Extinction rate of a population with splitting and triplet annihilation

Each site of an infinite chain is empty (0) or holds a particle (1). Strings of adjacent sites change as follows:
1 → 0 at rate 1
010 → 101 at rate 0.5
111 → 000 at rate 0.5
Bound the gap α above the empty state: the supremum of the rates at which the mean particle number decays exponentially from every finite start.

Bounds are rounded outwards (lower ones down, upper ones up). Percentages come from the printed bounds.

Let [w] count the occurrences of a pattern w, with * for any site, and let a prime denote the expected rate of change. Empty sites can be eliminated, as in [10] = [1] − [11]. Then
[1]′ = −0.5[1] − [11] − [111]
[11]′ = −2[11] + [1*1] − 2[111] − 0.5[1*11] − 0.5[11*1]
[1*1]′ = 0.5[1] − [11] − 3[1*1] + [111] + [1**1] − 2[1111] − 0.5[1**11] − 0.5[11**1]
[111]′ = −3.5[111] + 0.5[1*11] + 0.5[11*1] − 2[1111] − [11*11]

Lower bounds. These equations need not close. It is enough to find a combination F, at least a multiple of the particle number, with F′ ≤ −γF in every finite configuration; then α ≥ γ.
- F = [1] has F′ = −0.5[1] − [11] − [111]. On the configurations 1, 11, 101, 111, 1001, 1011, 1101, 1111, −F′/F is 0.50, 1.00, 0.50, 1.50, 0.50, 0.83, 0.83, 1.75. In general −F′ − 0.5F = [11] + [111] ≥ 0, so α ≥ 0.5.
- F = 30[1] − 12[11] − 5[1*1] + [111] = 14[1] + 11[01] + 5[001] + 4[011] has F′ = −17.5[1] − [11] + 3[1*1] − 14.5[111] − 5[1**1] + 6.5[1*11] + 6.5[11*1] + 8[1111] + 2.5[1**11] + 2.5[11**1] − [11*11]. On the configurations 1, 11, 101, 111, 1001, 1011, 1101, 1111, −F′/F is 0.58, 0.75, 0.58, 1.06, 0.67, 0.67, 0.67, 1.05. In general −F′ − 0.58F = 1.06[11] + 0.1[001] + 0.82[111] + 3[0011] + 15[0111] + 2.5[1001] + 1.5[1100] + 2.5[00011] + 2.5[00111] + 2.5[01001] + 4[01011] + 4[01111] + 2.5[11100] ≥ 0, so α ≥ 0.58.

Upper bounds. Ending the process once its particles span more than 3 sites only speeds the decay. The shapes 1, 11, 101, 111 then have the generator G = [[−1.5,0,0.5,0], [2,−2,0,0], [2,0,−3,0], [0,2,1,−3.5]]. The vector f = (2, 4, 2, 4) has −Gf = (2, 4, 2, 4) ≤ 1.00f, so α ≤ 1.00. Widths 2, 4, 6, 9, 12 with f optimized give 1.50, 0.739, 0.640, 0.6216, 0.61978 (the last in 4 s).

An F with F′ ≥ −γF likewise gives α ≤ γ. Linear programs over the patterns up to each length, verified in integers, give:
length | α ≥ | α ≤ | seconds
1 | 0.500 | 2.50 | 0.2
2 | 0.500 | 1.00 | 0.2
3 | 0.585 | 0.725 | 0.2
4 | 0.601 | 0.667 | 0.3
5 | 0.6161 | 0.638 | 0.4
6 | 0.61907 | 0.6274 | 0.7
8 | 0.61956 | 0.6211 | 19

So 0.61956 ≤ α ≤ 0.61978, a width of 0.035% of the upper bound. Counts of single sites reach 81% of the upper bound.